The order of the low levels of He₂H₃⁵⁺ (centred tetrahedron, R = 1 bohr)

Two electrons move in the continuum around fixed nuclei: He(2), H(1), H(2) and H(3) form a regular tetrahedron, at a distance R from He(1) at its centre, where R = 1. In atomic units Ĥ = h₁ + h₂ + 1/r₁₂, with h = −∇²/2 − 2/r_He(1) − 2/r_He(2) − 1/r_H(1) − 1/r_H(2) − 1/r_H(3). Energies omit the nuclear repulsion, 3·2/1 + 4/1 + 3·1/1.633 + 3·2/1.633 ≈ 15.511. The point group is C3v, with He(1) at (0, 0, 0.14), He(2) at (0, 0, −0.86) and H(1) at (0.94, 0, 0.48) and the others placed by symmetry. Levels are numbered 1¹A₁, 2¹A₁, … in each sector. How much of their order can be proved?

Bounds are rounded outwards (lower ones down, upper ones up). Gaps come from the printed numbers.

The states of h below −1.09 are counted by the eigenvalues above 1 of its Birman–Schwinger kernel. Expanding that in 1925 Sturmians, with a bound on the rest, shows that eigenvalue number 31 is at most 0.969, so there are only 30: 11×a₁ + 9×e + a₂. Gaussian orbitals |i⟩ approximate those, and 4×a₁ + 3×e more allow for correlation. Bounds on their residuals prove h ≥ Σ eᵢ|i⟩⟨i| − 1.09(1 − P), where P projects on all 40. These are the main ones used below, with their radius about the centre of charge, their mean inverse distance from each kind of centre (which shows where they sit) and their e:

orbital | √⟨r²⟩ | ⟨1/r_He(1)⟩ | ⟨1/r_He(2)⟩ | ⟨1/r_H(1)⟩ | e
1a₁ | 0.740 | 2.10 | 1.28 | 0.92 | −6.990
2a₁ | 1.09 | 1.18 | 1.85 | 0.76 | −4.975
1e | 1.25 | 1.01 | 0.74 | 0.93 | −4.097
3a₁ | 1.61 | 1.14 | 0.68 | 0.75 | −3.358
4a₁ | 1.7 | 0.73 | 0.79 | 0.66 | −2.704
2e | 1.7 | 0.69 | 0.74 | 0.67 | −2.628
3e | 1.9 | 0.64 | 0.57 | 0.62 | −2.414
5a₁ | 2.3 | 0.59 | 0.73 | 0.45 | −2.262

Without repulsion a configuration has its bare energy, the sum of its e. A state with an electron outside P is only known to lie above −6.990 − 1.09 = −8.080, a ceiling on every bound from these orbitals. Bazley's projection restores part of the repulsion: by Cauchy–Schwarz, 1/r₁₂ is at least the operator that is (Q r₁₂ Q)⁻¹ on a set Q of configurations and 0 elsewhere, so that replacement lowers every level. Here Q holds all 1600 products, and the true Ĥ in the same space gives upper bounds (44 s). Each gap is relative to the level's distance below the one-electron ion at −6.988.

level | leading configuration (uncertified) | its bare energy | lower | upper | gap
1¹A₁ | (1a₁)² 97% | −6.990 − 6.990 = −13.980 | −12.753 | −12.686 | 1.2%
1³A₁ | 1a₁ 2a₁ over 99% | −6.990 − 4.975 = −11.965 | −11.170 | −11.155 | 0.36%
2¹A₁ | 1a₁ 2a₁ 96% | −6.990 − 4.975 = −11.965 | −10.827 | −10.753 | 2.0%
1³E | 1a₁ 1e 99% | −6.990 − 4.097 = −11.087 | −10.331 | −10.316 | 0.45%
1¹E | 1a₁ 1e 97% | −6.990 − 4.097 = −11.087 | −10.170 | −10.126 | 1.4%
2³A₁ | 1a₁ 3a₁ 98% | −6.990 − 3.358 = −10.348 | −9.691 | −9.679 | 0.45%
3¹A₁ | 1a₁ 3a₁ 92% | −6.990 − 3.358 = −10.348 | −9.539 | −9.481 | 2.3%
4¹A₁ | 1a₁ 4a₁ 66% | −6.990 − 2.704 = −9.694 | −9.135 | −9.113 | 1.0%
3³A₁ | 1a₁ 4a₁ 96% | −6.990 − 2.704 = −9.694 | −9.071 | −9.051 | 0.97%
2³E | 1a₁ 2e 97% | −6.990 − 2.628 = −9.618 | −9.005 | −8.983 | 1.1%
2¹E | 1a₁ 2e 93% | −6.990 − 2.628 = −9.618 | −8.999 | −8.972 | 1.4%
5¹A₁ | (2a₁)² 62% | −4.975 − 4.975 = −9.950 | −8.885 | −8.798 | 4.8%
3³E | 1a₁ 3e 97% | −6.990 − 2.414 = −9.404 | −8.840 | −8.820 | 1.1%
3¹E | 1a₁ 3e 95% | −6.990 − 2.414 = −9.404 | −8.835 | −8.813 | 1.2%
4³A₁ | 1a₁ 5a₁ 96% | −6.990 − 2.262 = −9.252 | −8.758 | −8.744 | 0.80%

The same calculation puts every other level at −8.719 or above, so exactly 5·1 + 3·2 + 4·3 + 3·6 = 41 states lie lower, counting each level's spin and spatial degeneracy. The proved order is 1¹A₁ < 1³A₁ < 2¹A₁ < 1³E < 1¹E < 2³A₁ < 3¹A₁ < 4¹A₁ < 3³A₁ < {2³E, 2¹E} < {5¹A₁, 3³E, 3¹E} < 4³A₁, with overlapping enclosures in braces. Repulsion puts 2¹E below 5¹A₁, although 1a₁ 2e starts 0.332 above (2a₁)².

Separate Temple–Lehmann bounds with correlated Gaussians narrow 1¹A₁ to [−12.691534, −12.691303], 1³A₁ to [−11.156598, −11.156170] and 1³E to [−10.318698, −10.317752].

Where one configuration makes up at least half of both a triplet and a singlet of the same symmetry, the best of these enclosures test Hund's rule. The means are those of the pure configuration in each spin:

configuration | levels | ⟨r₁₂⟩ | ⟨1/r₁₂⟩ | singlet − triplet | lower level
1a₁ 2a₁ | 1³A₁, 2¹A₁ | 1.38, 1.01 | 0.827, 1.31 | [0.329170, 0.403598] | triplet
1a₁ 1e | 1³E, 1¹E | 1.46, 1.24 | 0.793, 1.04 | [0.147752, 0.192698] | triplet
1a₁ 3a₁ | 2³A₁, 3¹A₁ | 1.67, 1.60 | 0.694, 0.944 | [0.140, 0.210] | triplet
1a₁ 4a₁ | 3³A₁, 4¹A₁ | 1.74, 1.72 | 0.673, 0.737 | [−0.084, −0.042] | singlet
1a₁ 2e | 2³E, 2¹E | 1.76, 1.74 | 0.661, 0.712 | [−0.016, 0.033] | undecided
1a₁ 3e | 3³E, 3¹E | 1.90, 1.89 | 0.610, 0.640 | [−0.015, 0.027] | undecided